Band bottom of a tetragonal array of antidots with space group P4/mmm

A particle in the infinite continuum has H = −∇²/(4π²) + V. The cell is spanned by perpendicular vectors of lengths 1, 1 and 1.25. With centres in fractional coordinates, V = 0.6 in a ball of radius 0.3 centred at (0, 0, 1/2); and V = 0 elsewhere. Bound its least energy E₀.

Bounds are rounded outwards (lower ones down, upper ones up), and each term in a sum's upper bound is rounded up. Percentage widths come from the printed numbers.

The balls fill f = (4π/3)×0.3³/1.25 ≈ 0.0904779 of the cell. So ⟨V⟩ ≈ 0.054287, its variance is σ² ≈ 0.02962, and 0 ≤ E₀ ≤ 0.0543. Wave vectors are listed in the reciprocal basis, so exp(2πi G·r) is periodic for integers G = (h, j, l), and |G|² = h² + j² + 0.64l². The ground state is periodic, and every wave but the constant has kinetic energy t = |G|² ≥ 0.64. Temple's bound is ⟨V⟩ − σ²/(0.64 − ⟨V⟩) ≥ 0.0037. Capping all those t at 0.64 lowers H to 0.64 + V minus 0.64 times the projector on the constant. So E is a lower bound if 0.64 + V − E is positive, with harmonic mean at least 0.64. At E = 0.0286 that mean is 1/(0.0904779/1.2114 + 0.9095221/0.6114) ≈ 0.64008.

The Fourier coefficients are V(G) = V f F S, where F = 3(sin x − x cos x)/x³ at x = 2π|G| × radius, and S is the mean of exp(−2πi G·r) over the centres. Let w sum |V(G)|² over a set of equivalent G, so that by Parseval the w total σ². Off the constant, H ≥ t, so by the Schur complement any E below 0.64 with Σ w/(t − E) ≤ ⟨V⟩ − E is a lower bound. Try E = 0.0339, with F and w calculated from unrounded values:

G | count | t | x | F | S | w | w/(t − 0.0339) ≤
(0, 0, 1) | 2 | 0.64 | 1.51 | 0.790 | −1 | 0.003681 | 0.00608
(1, 0, 0) | 4 | 1 | 1.88 | 0.687 | 1 | 0.005563 | 0.00576
(1, 0, 1) | 8 | 1.64 | 2.41 | 0.526 | −1 | 0.006531 | 0.00407
(1, 1, 0) | 4 | 2 | 2.67 | 0.448 | 1 | 0.002364 | 0.00121
(0, 0, 2) | 2 | 2.56 | 3.02 | 0.341 | 1 | 0.000685 | 0.00028
(1, 1, 1) | 8 | 2.64 | 3.06 | 0.327 | −1 | 0.002522 | 0.00097
(1, 0, 2) | 8 | 3.56 | 3.56 | 0.190 | 1 | 0.000853 | 0.00025
(2, 0, 0) | 4 | 4 | 3.77 | 0.138 | 1 | 0.000224 | 0.00006

The remaining 0.00720, or 24% of σ², has t ≥ 4.56 and adds at most 0.00160. The total, 0.02028, is under ⟨V⟩ − E ≥ 0.02038, so E₀ ≥ 0.0339, which beats 0.0286.

Now keep all waves below t = Λ, and write [g] for a function's matrix in them. Schur's bound subtracts ([V²] − [V]²)/(Λ − E) from [V]. Capping the kinetic energy at Λ replaces [V] by [1/(Λ + V − E)]⁻¹ − Λ + E, since a positive g is at least [1/g]⁻¹. Either way, E is a lower bound if t plus that matrix has no eigenvalue below E.

waves | Λ | Ritz (upper) | Schur | capped | width/(⟨V⟩ − E₀) | time
1 | 0.640 | 0.055 | 0.007 | 0.028 | 193% | 2 ms
19 | 2.56 | 0.0414 | 0.0385 | 0.0387 | 19% | 3 ms
41 | 4.56 | 0.0406 | 0.0394 | 0.0395 | 7.9% | 5 ms
139 | 9.64 | 0.04049 | 0.04005 | 0.04006 | 3.1% | 20 ms
399 | 18.2 | 0.04037 | 0.04020 | 0.04021 | 1.1% | 0.2 s
1011 | 33.4 | 0.040330 | 0.040270 | 0.040270 | 0.43% | 2.4 s

So 0.040270 ≤ E₀ ≤ 0.040330. The table's percentages take ⟨V⟩ − E₀ as 0.013957. From 139 waves on, the width falls about as Λ^−1.6. The Ritz state has kinetic energy 0.010, and 5.0% of its weight in the balls, which fill 9.0%.

Second-order perturbation theory has Σw/t ≈ 0.00575 + 0.00556 + 0.00398 + 0.00118 + 0.00027 + 0.00096 + 0.00024 + 0.00006, plus at most 0.00158. Its energy, in [0.0347, 0.0363], is provably too low.

At other strengths:

V scaled by | ⟨V⟩ | capped, one wave | E₀ from 399 waves
−1 | −0.0543 | −0.1675 | [−0.08032, −0.07996]
0.25 | 0.0136 | 0.0111 | [0.01249, 0.01251]
1 | 0.0543 | 0.0286 | [0.04021, 0.04037]
4 | 0.2171 | 0.0464 | [0.0898, 0.0911]